A donor in a flat parabolic wire and a perpendicular magnetic field

The confinement has ω_x = 4, and B = 0.5 lies along z. In effective atomic units and without spin, H = ½(p + A)² + 8x² − 1/r, with A = (0, ½x). Enclose E, the second level with even parity under (x, y) → (−x, −y), in the 2D continuum.

Bounds, including intermediate ones, are rounded outwards (lower ones down, upper ones up). Gaps and percentages come from the printed numbers.

Expanded, H = H₀ − 1/r with H₀ = ½p² + 8.125x² + ½x p_y. Its normal modes have Ω⁴ − 16.25Ω² = 0, or Ω = 0 and 4.031. So its spectrum in the sector starts at E₀ ≈ 2.016.

Giving 0.205p² to the attraction puts its level n = 3/2 at −(2/9)/0.41. Then H₀ − 0.205p² has Ω⁴ − 9.5875Ω² = 0, or Ω = 0 and 3.09637, so it's at least 1.5481. Together, E ≥ 1.0060.

To prove E ≥ ε, show that H − ε has at most one negative eigenvalue. For a share t of the kinetic energy, write H − ε = [t(p² + λ²)/2 − 1/r] + W. The bracket is diagonal in the Sturmians, which are Coulomb functions with the common exponent λ and ⟨1/r⟩ = 1. Its entries are tλn − 1, with n = radial nodes + |m| + ½, so only the first few are negative. If W ≥ 0, then W ≥ WP(PWP)⁻¹PW for any projector P (Aronszajn), and with P on a few Sturmians that leaves a finite matrix. For one function φ, with w = ⟨s, Wφ⟩ on each Sturmian s, the determinant changes sign, so that one negative eigenvalue is lifted, if ⟨φ, Wφ⟩ + Σw²/(tλn − 1) < 0. Sturmians left out of a table have w = 0.

Take t = 0.17, λ = 3 and ε = 1.07. Then H₀ − 0.085p² has Ω⁴ − 13.4875Ω² = 0, or Ω = 0 and 3.6725, so it's at least 1.8362. That is at least ε + tλ²/2 = 1.835, so W ≥ 0. For the single Sturmian φ with n, m = 3/2, 0,
  Wφ = [3.735/r − 5.57 + 8.125x² + ½x p_y]φ.
The table has each operator's element between s and φ at λ = 1. By scaling, w is their sum with the weights −5.57/3 ≈ −1.8567, 8.125/3³ ≈ 0.30093 and 0.5/3 ≈ 0.16667, plus 3.735 for s = φ.
s (n, m) | overlap | x² | x p_y | w | tλn − 1 | w²/(tλn − 1)
1/2, 0 | −1/2 | −9/8 | 0 | 0.5898 | −0.745 | −0.4669
3/2, 0 | 3/2 | 39/8 | 0 | 2.417 | −0.235 | −24.86
5/2, 0 | −1 | −63/8 | 0 | −0.5131 | 0.275 | 0.9574
5/2, 2 | 0 | −25√6/16 | −√6/4 | −1.254 | 0.275 | 5.718
5/2, −2 | 0 | −25√6/16 | √6/4 | −1.050 | 0.275 | 4.009
7/2, 0 | 0 | 45/8 | 0 | 1.693 | 0.785 | 3.651
7/2, 2 | 0 | 11√30/16 | √30/8 | 1.247 | 0.785 | 1.981
7/2, −2 | 0 | 11√30/16 | −√30/8 | 1.019 | 0.785 | 1.323
9/2, 0 | 0 | −3/2 | 0 | −0.4514 | 1.295 | 0.1573
9/2, 2 | 0 | −3√10/8 | 0 | −0.3569 | 1.295 | 0.09836
9/2, −2 | 0 | −3√10/8 | 0 | −0.3569 | 1.295 | 0.09836
The last column and ⟨φ, Wφ⟩ = 2.417 add up to −4.9 < 0. That lifts one of the two negative eigenvalues, so E ≥ 1.07.

Now P takes all Sturmians with n ≤ N. The upper bound is Rayleigh–Ritz's in the same shells, with its own λ, and both are checked in interval arithmetic.
N | functions | λ | t | lower | upper | gap/binding | seconds, given λ
3/2 | 2 | 2.3 | 0.18 | 1.34 | 8.1 | 27 | 0.03
5/2 | 5 | 1.8 | 0.22 | 1.42 | 3.7 | 9.3 | 0.03
9/2 | 13 | 2.5 | 0.11 | 1.55 | 2.52 | 3.9 | 0.01
13/2 | 25 | 3 | 0.064 | 1.66 | 2.15 | 2.0 | 0.03
19/2 | 50 | 4 | 0.033 | 1.718 | 1.98 | 1.1 | 0.04
27/2 | 98 | 3 | 0.051 | 1.733 | 1.845 | 0.46 | 0.06
39/2 | 200 | 4 | 0.03 | 1.745 | 1.790 | 0.18 | 0.2
55/2 | 392 | 5 | 0.019 | 1.758 | 1.7728 | 0.060 | 0.5
73/2 | 685 | 6 | 0.013 | 1.7660 | 1.7695 | 0.014 | 1
With E₀ ≈ 2.01556, the binding energy obeys 0.2460 ≤ E₀ − E ≤ 0.2496, and relative gaps use its lower end. The earlier lower bounds fall short of the best upper one by 310% (shared kinetic energy) and 284% (one-function projection).

Keeping only the lowest angular momenta, at N = 39/2 and the same λ, with t searched afresh:
max abs(m) | its weight in ψ at N = 73/2 (uncertified) | lower | upper
0 | 0.2308 | 1.10 | 6.2
2 | 0.3509 | 1.48 | 3.3
4 | 0.1989 | 1.63 | 2.45
6 | 0.1049 | 1.707 | 2.13
8 | 0.0545 | 1.725 | 1.98

The best Ritz function's moments (uncertified) are ⟨1/r⟩ ≈ 0.466, ⟨x²⟩ ≈ 0.124, ⟨y²⟩ ≈ 10.9 and ⟨L_z⟩ ≈ 0.0415.

Other levels, bounded the same way:
sector | level | lower | upper | level − E ≥ | ≤
odd m | 1 | 1.5955 | 1.5969 | −0.1740 | −0.1691
even m | 1 | −1.14826 | −1.14825 | −2.91776 | −2.91425